Proving the ground-state spin of a linear bridge between formally e_g² and e_g³ ions as the crystal field varies

The cluster has five orbitals and seven electrons, with model parameters in eV:
- ions A and B: orbitals z² and x²−y² at ε = −5, with x²−y² raised by 0.5; U = 4, J = 0.8
- ligand L: orbital z at ε = −3; U = 3
Each atom has Σ εᵢnᵢ + U Σ nᵢ↑nᵢ↓, plus Kanamori's (U − 5J/2)nᵢnⱼ − 2J Sᵢ·Sⱼ + J(c†ᵢ↑c†ᵢ↓cⱼ↓cⱼ↑ + h.c.) for each pair of its orbitals. The hopping −t Σσ (c†ᵢσ cⱼσ + h.c.) has t = 0.8 for A(z²)–L(z) and B(z²)–L(z).

Let H(λ) be this Hamiltonian with λ eV added to the levels of A(z²) and B(z²). E(S) is the finite model's lowest energy with seven electrons and total spin S. Which spin is lowest at each point of 0 ≤ λ ≤ 1.5?

Lower bounds are rounded down, intervals where the spin is proved are rounded inwards, and those that contain a crossing outwards. Percentages come from the printed intervals.

Values on a grid prove nothing in between, but each E is a minimum of functions linear in λ, and so is concave. It therefore lies above the chord through any two lower bounds, between their points, and below the straight line ⟨H(λ)⟩ of any one trial state, whose slope is that state's occupation of the raised orbitals. The lower bounds below come from verified Cholesky factorizations (the numbers of multiplets are 40 for S = 1/2 and 10 for S = 3/2; 0.09 s in all), and the lines from the lowest state at each point, rounded upwards.

λ | E(1/2) ≥ | line above E(1/2) | E(3/2) ≥ | line above E(3/2)
0 | −17.9372 | −17.9371 + 3.2274λ | −18.0305 | −18.0304 + 3.237λ
0.5 | −16.4245 | −17.5247 + 2.2008λ | −16.4274 | −18.0165 + 3.1785λ
0.52 | −16.3805 | −17.5234 + 2.198λ | −16.3638 | −18.0155 + 3.1766λ
1 | −15.3391 | −17.4839 + 2.145λ | −15.2768 | −17.3809 + 2.1043λ
1.5 | −14.2764 | −17.4387 + 2.1084λ | −14.2306 | −17.3528 + 2.0816λ

The lines above E(1/2) from λ = 1 and 1.5 meet at λ ≈ 1.23497, at a height of −14.8349. The rival chord, under E(3/2), is at −14.7851 there and clears both ends too, so S = 1/2 on that whole interval. Between λ = 0 and 0.5, the chord under E(1/2) minus the line −18.0304 + 3.237λ above E(3/2) goes from 0.0932 to −0.0126, which gives S = 3/2 from 0 up to 0.440. Between λ = 0.52 and 0.5, the chord under E(3/2) minus the line −17.5234 + 2.198λ above E(1/2) goes from 0.01664 to −0.0030, which gives S = 1/2 from 0.52 down to 0.50306. The points were chosen one at a time, each near the middle of a long stretch that was still open. Using every interval's chords and the lines from its two ends, they decide this much:

point added | proved | share of the range left open
0 and 1.5 | S = 3/2 on (0, 0.11); S = 1/2 on (1.4, 1.5) | 86%
1 | S = 3/2 on (0, 0.14); S = 1/2 on (0.9, 1.5) | 51%
0.5 | S = 3/2 on (0, 0.502); S = 1/2 on (0.531, 1.5) | 1.9%
0.52 | S = 3/2 on (0, 0.50281); S = 1/2 on (0.50306, 1.5) | 0.017%

The quartet and the doublet cross somewhere in 0.50281 ≤ λ ≤ 0.50306. At λ = 0.5 their lines' slopes are 3.1785 and 2.2008, so raising λ favours the doublet.